Certified bond orders and spin correlations of a C₈H₈ hydrocarbon with one square in the Hubbard model

The molecule is C₈H₈, with the SMILES C=CC(=C)C1=CC=C1. Its eight carbons, numbered in that order, have one π orbital each, and the eight bonds are 1–2–3–4, 5–6–7–8, 3–5 and 5–8. The Hamiltonian is H = −t Σ hᵢⱼ + U Σ nᵢ↑nᵢ↓, where hᵢⱼ = Σσ (c†ᵢσ cⱼσ + h.c.) hops along a bond. Here t = 1 and U = 2, so energies are in units of t.

Consider the lowest state of this finite lattice model with eight π electrons and total spin S = Sᶻ = 0, or the equal mixture if there are several. We bound its expectation values of 11 local operators X, such as h₁₂, n₆↑n₆↓ and S₁·S₂. A bond's order is ⟨hᵢⱼ⟩/2.

Bounds are rounded outwards (lower ones down, upper ones up). Ratios and percentages come from the printed numbers.

The Hückel levels are ±2.255, ±1.558, ±0.697 and 0 (twice), so eight free electrons leave an open shell, with two in the two orbitals at 0. A Lanczos vector of spin 0 over 4900 determinants shows that the lowest singlet has ⟨H⟩ ≤ −6.1309, against −5.6685 for the best determinant found, a correlation energy of 0.4624. So that singlet's ⟨X⟩ lies between the least and greatest values over all moments that obey its ceiling on ⟨H⟩, make ⟨A†B⟩ a positive semidefinite matrix, and have ⟨A†Z⟩ = 0 for Z = Σnᵢ − 8 and the total Sᶻ and S⁺. They are also invariant under spin rotations, particle–hole conjugation and the symmetry (6↔8). A and B run over 1, cᵢσ, nᵢ, nᵢ↑nᵢ↓, cᵢ↑cᵢ↓ and the spins Sᵢ and the families below, together with adjoints, spin-rotated images and i ↔ j.

level | added | moments | ⟨H⟩ ≥ | room under the ceiling | room/correlation energy | seconds for all X
1 | nᵢ↓cᵢ↑ on the 8 atoms | 138 | −6.6086 | 0.4777 | 103% | 1.1
2 | Sᶻᵢcⱼ↑ + S⁻ᵢcⱼ↓ on the 8 bonds; Sᶻᵢcₖ↑ + S⁻ᵢcₖ↓ on the 8 pairs i, k two bonds apart | 387 | −6.1992 | 0.0683 | 15% | 2.6
3 | c†ᵢσ cⱼσ′ and cᵢσ cⱼσ′ on the 8 bonds; c†ⱼ↓cᵢ↑cᵢ↓ on the 8 bonds; nᵢcⱼ↑ on the 8 bonds | 838 | −6.1780 | 0.0471 | 10% | 12
4 | stationarity conditions, ⟨[H, A†B]⟩ = 0, true of any eigenstate, for A and B of the form cᵢ↑ or nᵢ↓cᵢ↑ | 838 | −6.1731 | 0.0422 | 9.1% | 13

Each end of each interval on ⟨X⟩ has its own verified certificate.

X | level 1 | level 2 | level 3 | level 4 | symmetry-averaged trial state
h₁₂ | [0.61, 2.00] | [1.34, 1.85] | [1.406, 1.820] | [1.555, 1.695] | 1.657
h₂₃ | [−0.04, 1.57] | [0.46, 1.11] | [0.513, 1.047] | [0.672, 0.856] | 0.760
h₃₄ | [0.31, 1.90] | [0.96, 1.64] | [1.049, 1.604] | [1.183, 1.505] | 1.388
h₃₅ | [0.03, 1.65] | [0.59, 1.28] | [0.650, 1.218] | [0.762, 1.090] | 0.915
h₅₆ | [0.27, 1.27] | [0.64, 1.04] | [0.681, 1.008] | [0.779, 0.896] | 0.842
h₁₂ − h₂₃ | [−0.72, 1.93] | [0.31, 1.33] | [0.424, 1.256] | [0.709, 1.018] | 0.897
n₃↑n₃↓ | [0.05, 0.37] | [0.131, 0.234] | [0.1402, 0.2259] | [0.1731, 0.1981] | 0.1840
n₆↑n₆↓ | [0.038, 0.221] | [0.088, 0.154] | [0.0924, 0.1463] | [0.1085, 0.1337] | 0.1164
S₁·S₂ | [−0.71, 0.71] | [−0.56, −0.33] | [−0.536, −0.360] | [−0.474, −0.417] | −0.458
S₂·S₃ | [−0.65, 0.65] | [−0.22, 0.01] | [−0.194, −0.009] | [−0.140, −0.040] | −0.090
S₆·S₈ | [−0.70, 0.70] | [0.075, 0.173] | [0.093, 0.168] | [0.098, 0.152] | 0.143

Level 2 proves that bond 1–2 has a higher order than 2–3 and that the spins on atoms 6 and 8 are ferromagnetically correlated. Subtracting level 4's intervals of h₁₂ and h₂₃ would give [0.699, 1.023], 1.05 times as wide as bounding the difference itself. Stationarity narrows the intervals by 28% for S₆·S₈ up to 71% for n₃↑n₃↓.

A worse trial state raises the ceiling. At level 3 the interval for h₂₃ then grows like this:

ceiling raised by | room | interval | width/√room
0 | 0.0471 | [0.513, 1.047] | 2.5
0.05 | 0.0971 | [0.394, 1.159] | 2.5
0.1 | 0.1471 | [0.304, 1.241] | 2.4
0.7 | 0.7471 | [−0.298, 1.716] | 2.3

From the first row to the third, the width goes as the room to the power 0.49, near the ½ expected if the least energy at fixed ⟨X⟩ is quadratic in ⟨X⟩.